The vorticity at which a superconducting disc nucleates in a non-uniform field

The linearized Ginzburg–Landau operator H = (−i∇ − A)² acts on the continuum disc r < 1, with ∂ψ/∂r = −½ψ at r = 1. The field is B = 4 − 8r², plus a line of 0.25 flux quanta at the centre, where ψ vanishes, so A_φ = 0.25/r + 2r − 2r³. Which angular factor e^(imφ) has the lowest level E, and what is E?

Bounds are rounded outwards (lower ones down, upper ones up). Gaps come from the printed numbers.

The enclosed flux is Φ = 0.25 + 2r² − 2r⁴ quanta, and sector m has the potential (m − Φ)²/r². Since 0.25 ≤ Φ ≤ 0.75, any m < 0 or m > 1 has a higher potential everywhere than the nearer of those two, and can't be lowest. Put x = r² and write the radial function as r^|m − 0.25| f(x). For f > 0 obeying the boundary conditions, a sector's lowest level lies within the range of Hf/f (Barta). When its numerator and denominator are expanded in x^j(1 − x)^(n − j), with n the larger degree, Hf/f is a weighted mean of the ratios of their coefficients. Numerical solutions suggest separating the sectors at 2.48.

m = 0: Hf = −4x f″ − 5f′ + (1 + 3x − 8x² + 4x³)f, with f′(1) = −(3/8)f(1).
  f = 53 − 15x + 9x² − 10x³ + 3x⁴, f′ = −15 + 18x − 30x² + 12x³,
  Hf/f = (128 − 18x − 70x² + 145x³ − 159x⁴ + 125x⁵ − 64x⁶ + 12x⁷)/(53 − 15x + 9x² − 10x³ + 3x⁴).
The ratios are 128/53 ≈ 2.415, 878/356 ≈ 2.466, 2510/1032 ≈ 2.432, 4005/1665 ≈ 2.405, 3841/1608 ≈ 2.389, 2236/927 ≈ 2.412, 727/295 ≈ 2.464, 99/40 ≈ 2.475, all below 2.48.

m = 1: Hf = −4x f″ − 7f′ − (3 − 7x + 8x² − 4x³)f, with f′(1) = −(5/8)f(1).
  f = 126 − 99x + 62x² − 37x³ + 14x⁴ − 2x⁵, f′ = −99 + 124x − 111x² + 56x³ − 10x⁴,
  Hf/f = (315 − 185x − 222x² + 777x³ − 963x⁴ + 648x⁵ − 274x⁶ + 72x⁷ − 8x⁸)/(126 − 99x + 62x² − 37x³ + 14x⁴ − 2x⁵).
The ratios are 315/126 ≈ 2.5000, 2335/909 ≈ 2.5688, 7303/2897 ≈ 2.5209, 13200/5312 ≈ 2.4849, 15167/6114 ≈ 2.4807, 11291/4515 ≈ 2.5008, 5267/2087 ≈ 2.5237, 1394/552 ≈ 2.5254, 160/64 ≈ 2.5000, all above 2.48.

So the ground state has m = 0. Polynomials fitted to flatten Hf/f about the numerical energies, checked exactly, for it and for m = 1, which lies about 0.0790 higher:
degree | E ≥ | E ≤ | m = 1 level ≥ | ≤ | E's gap/splitting | seconds
3 | 2.27 | 2.58 | 2.26 | 2.72 | 3.9 | 0.01
4 | 2.422 | 2.440 | 2.474 | 2.544 | 0.23 | 0.02
6 | 2.43146 | 2.43201 | 2.5101 | 2.5113 | 0.0070 | 0.02
8 | 2.4317405 | 2.4317434 | 2.510726 | 2.510742 | 3.7e-5 | 0.03
11 | 2.4317419792 | 2.4317419847 | 2.510733713 | 2.510733726 | 7.0e-8 | 0.06

The candidate sectors' lowest levels are about 2.432 (m = 0) and 2.511 (m = 1).

The lowest sector as B is scaled, with the flux line fixed:
factor | m | lower | upper
0.3 | 0 | 1.7737 | 1.7738
0.55 | 0 | 1.9708 | 1.9709
0.85 | 0 | 2.2630 | 2.2631
1 | 0 | 2.4317 | 2.4318
1.1 | 1 | 2.4475 | 2.4476